Squares of differential operators for a quartic dispersion

(a) On the line, with p = −i d/dx, let H = p⁴ + px²p + (1/2)p² + 3x². Enclose E₀, the infimum of ⟨H⟩.
(b) As in (a), with H = p⁴ + px²p + (1/2)p² + 4x².

Bounds are rounded outwards (lower ones down, upper ones up). Gaps and percentages come from the rounded numbers as printed.

(a) H is real, so take ψ real. Products are reduced by parts: ∫fψψ′ = −½∫f′ψ², ∫fψ′ψ″ = −½∫f′ψ′² and ∫fψψ″ = ∫(½f″ψ² − fψ′²).

The squares
  ‖ψ″ + (2/3)ψ‖² = ⟨p⁴ − (4/3)p² + 4/9⟩
  ‖xψ′‖² = ⟨px²p⟩
  (11/6)‖ψ′ + (14/11)xψ‖² = ⟨(11/6)p² + (98/33)x² − 7/3⟩
  (1/33)‖xψ‖² = ⟨(1/33)x²⟩
add up to ⟨H − 17/9⟩, so E₀ ≥ 17/9 > 1.888.

Mixing xψ′ into the squares does better:
  ‖ψ″ + xψ′ + (3/4)ψ‖² = ⟨p⁴ + px²p − (5/2)p² − 3/16⟩
  3‖ψ′ + xψ‖² = ⟨3p² + 3x² − 3⟩
These add up to ⟨H − 51/16⟩, so E₀ ≥ 51/16 > 3.187.

The state e^(−x²/2) has ⟨p⁴⟩ = 3/4, ⟨px²p⟩ = 3/4, ⟨p²⟩ = 1/2 and ⟨x²⟩ = 1/2, so E₀ ≤ 3/4 + 3/4 + 1/4 + 3/2 = 13/4 = 3.25.

So 3.187 ≤ E₀ ≤ 3.250, a gap of 2.3% of the height above the least value of H's Weyl symbol (2.74). Numerically (uncertified) E₀ ≈ 3.2430. On the same scale the lower bounds 1.888 and 3.187 miss it by 49% and 2.0%, and the upper by 0.26%.

(b) The squares
  ‖ψ″ + (2/3)ψ‖² = ⟨p⁴ − (4/3)p² + 4/9⟩
  ‖xψ′‖² = ⟨px²p⟩
  (11/6)‖ψ′ + (16/11)xψ‖² = ⟨(11/6)p² + (128/33)x² − 8/3⟩
  (4/33)‖xψ‖² = ⟨(4/33)x²⟩
add up to ⟨H − 20/9⟩, so E₀ ≥ 20/9 > 2.222.

Mixing xψ′ into the squares does better:
  ‖ψ″ + xψ′ + ψ‖² = ⟨p⁴ + px²p − 3p²⟩
  (7/2)‖ψ′ + (22/21)xψ‖² = ⟨(7/2)p² + (242/63)x² − 11/3⟩
  (10/63)‖xψ‖² = ⟨(10/63)x²⟩
These add up to ⟨H − 11/3⟩, so E₀ ≥ 11/3 > 3.666.

The state e^(−x²/2) has ⟨p⁴⟩ = 3/4, ⟨px²p⟩ = 3/4, ⟨p²⟩ = 1/2 and ⟨x²⟩ = 1/2, so E₀ ≤ 3/4 + 3/4 + 1/4 + 2 = 15/4 = 3.75.

So 3.666 ≤ E₀ ≤ 3.750, a gap of 2.6% of the height above the least value of H's Weyl symbol (3.24). Numerically (uncertified) E₀ ≈ 3.7438. On the same scale the lower bounds 2.222 and 3.666 miss it by 47% and 2.4%, and the upper by 0.19%.